Driven two-mode Jaynes–Cummings model with a Kerr term: which of two sectors lies lower

A doublet (σz = ±1, σ₊ = σ₋† = |↑⟩⟨↓|) couples to untruncated oscillators a and b. In units of a's quantum,
H = a†a + 0.5b†b + 0.1σz + 0.05a†²a² + 0.3(abσ₊ + a†b†σ₋) + 0.5(σ₊ + σ₋).
E₁ is the lowest energy among the states that H connects to |0,0,↓⟩ (no quanta in a, none in b), and E₂ the same for |1,0,↓⟩. Enclose E₂ − E₁.

Bounds are rounded outwards (lower ones down, upper ones up), and pivots are rounded down. Gaps come from the printed numbers.

First sector. abσ₊ annihilates |0,0,↓⟩, and σ₊ and a†b†σ₋ alternately generate |0,0,↓⟩, |0,0,↑⟩, |1,1,↓⟩, |1,1,↑⟩, |2,2,↓⟩, …. In this chain d(n) = ⟨n|H|n⟩ and β(n) = ⟨n−1|H|n⟩², counting sites from 0.
|j,j,↓⟩: d(2j) = j + 0.5j − 0.1 + 0.05j(j−1) = 0.05j² + 1.45j − 0.1, β(2j) = 0.09j².
|j,j,↑⟩: d(2j+1) = j + 0.5j + 0.1 + 0.05j(j−1) = 0.05j² + 1.45j + 0.1, β(2j+1) = 0.25.
Thus d = −0.1, 0.1, 1.4, 1.6, 3, 3.2, 4.7, 4.9, … and β = 0, 0.25, 0.09, 0.25, 0.36, 0.25, 0.81, 0.25, ….

Second sector. abσ₊ annihilates |1,0,↓⟩, and σ₊ and a†b†σ₋ alternately generate |1,0,↓⟩, |1,0,↑⟩, |2,1,↓⟩, |2,1,↑⟩, |3,2,↓⟩, ….
|j+1,j,↓⟩: d(2j) = (j+1) + 0.5j − 0.1 + 0.05j(j+1) = 0.05j² + 1.55j + 0.9, β(2j) = 0.09j(j+1).
|j+1,j,↑⟩: d(2j+1) = (j+1) + 0.5j + 0.1 + 0.05j(j+1) = 0.05j² + 1.55j + 1.1, β(2j+1) = 0.25.
Thus d = 0.9, 1.1, 2.5, 2.7, 4.2, 4.4, 6, 6.2, … and β = 0, 0.25, 0.18, 0.25, 0.54, 0.25, 1.08, 0.25, ….

In the first sector, ψ = (20, −17, 3, −1) has Σψ² = 699 and Σdψ² = −40 + 28.9 + 12.6 + 1.6 = 3.1, and the links subtract 2(340√0.25 + 51√0.09 + 3√0.25) ≥ 373.6, so ⟨H⟩ ≤ (3.1 − 373.6)/699 ≤ −0.53. For any weight q > 0, a link can lower the energy by at most qψ(n)² + (β/q)ψ(n−1)², by a completed square. So H ≥ diag R, with R(n) = d(n) − q(n) − β(n+1)/q(n+1) and q(0) = 0. In the second sector, q(2j) = 0.9(j+1) and q(2j+1) = 2 give, for n ≥ 1,
R(2j) = 0.05j² + 1.55j + 0.9 − 0.9(j+1) − 0.125 = 0.05j² + 0.65j − 0.125,
R(2j+1) = 0.05j² + 1.55j + 1.1 − 2 − 0.1(j+1) = 0.05j² + 1.45j − 1.
Beyond site 3, R(n) ≥ R(4) = 1.375 ≥ x = 0.449, so there the pivots of H − x, eliminated inwards by p(n) = d(n) − x − β(n+1)/p(n+1), are at least q(n). From q(4) = 2.7, rounding down:
p(3): 2.251 − 0.54/2.7 → 2.051
p(2): 2.051 − 0.25/2.051 → 1.929
p(1): 0.651 − 0.18/1.929 → 0.557
p(0): 0.451 − 0.25/0.557 → 0.002
All are positive, so E₂ ≥ 0.449 > −0.53 ≥ E₁.

Conversely, for E₂, ψ = (20, −18, 4, −1) has Σψ² = 741 and Σdψ² = 360 + 356.4 + 40 + 2.7 = 759.1, and the links subtract 2(360√0.25 + 72√0.18 + 4√0.25) ≥ 425.09, so ⟨H⟩ ≤ (759.1 − 425.09)/741 ≤ 0.451. For E₁, q(2j) = 1.6j and q(2j+1) = 2 give
R(2j) = 0.05j² + 1.45j − 0.1 − 1.6j − 0.125 = 0.05j² − 0.15j − 0.225,
R(2j+1) = 0.05j² + 1.45j + 0.1 − 2 − 0.05625(j+1) = 0.05j² + 1.39375j − 1.95625.
Beyond site 3, R(n) ≥ R(4) = −0.325 ≥ x = −0.532, and from q(4) = 3.2:
p(3): 2.132 − 0.36/3.2 → 2.019
p(2): 1.932 − 0.25/2.019 → 1.808
p(1): 0.632 − 0.09/1.808 → 0.582
p(0): 0.432 − 0.25/0.582 → 0.002
Hence 0.979 ≤ E₂ − E₁ ≤ 0.451 + 0.532 = 0.983.

With more digits, and the two gaps' sum relative to the splitting of about 0.981:
last site kept | E₁ | E₂ | both gaps/splitting | decided | time
1 | [−0.534, −0.509] | [0.447, 0.491] | 0.070 | yes | 5 ms
2 | [−0.5306, −0.5291] | [0.4504, 0.4530] | 0.0042 | yes | 6 ms
3 | [−0.530516, −0.530439] | [0.45047, 0.45071] | 3.2e-4 | yes | 5 ms
4 | [−0.5305108, −0.5305081] | [0.4505373, 0.4505433] | 8.9e-6 | yes | 7 ms
So 0.9810454 ≤ E₂ − E₁ ≤ 0.9810541 from the last row, against 1 without the coupling. The last row's upper states have ⟨a†a⟩ ≈ 0.0123, ⟨b†b⟩ ≈ 0.0123 and ⟨σz⟩ ≈ −0.158, against ⟨a†a⟩ ≈ 1.02, ⟨b†b⟩ ≈ 0.0224 and ⟨σz⟩ ≈ −0.124 (uncertified).

With the couplings scaled by λ:
λ | E₂ − E₁
0.25 | [0.999, 1.000]
0.5 | [0.996, 0.997]
0.75 | [0.989, 0.990]
1 | [0.981, 0.982]
1.25 | [0.970, 0.971]
1.5 | [0.956, 0.957]
2 | [0.924, 0.925]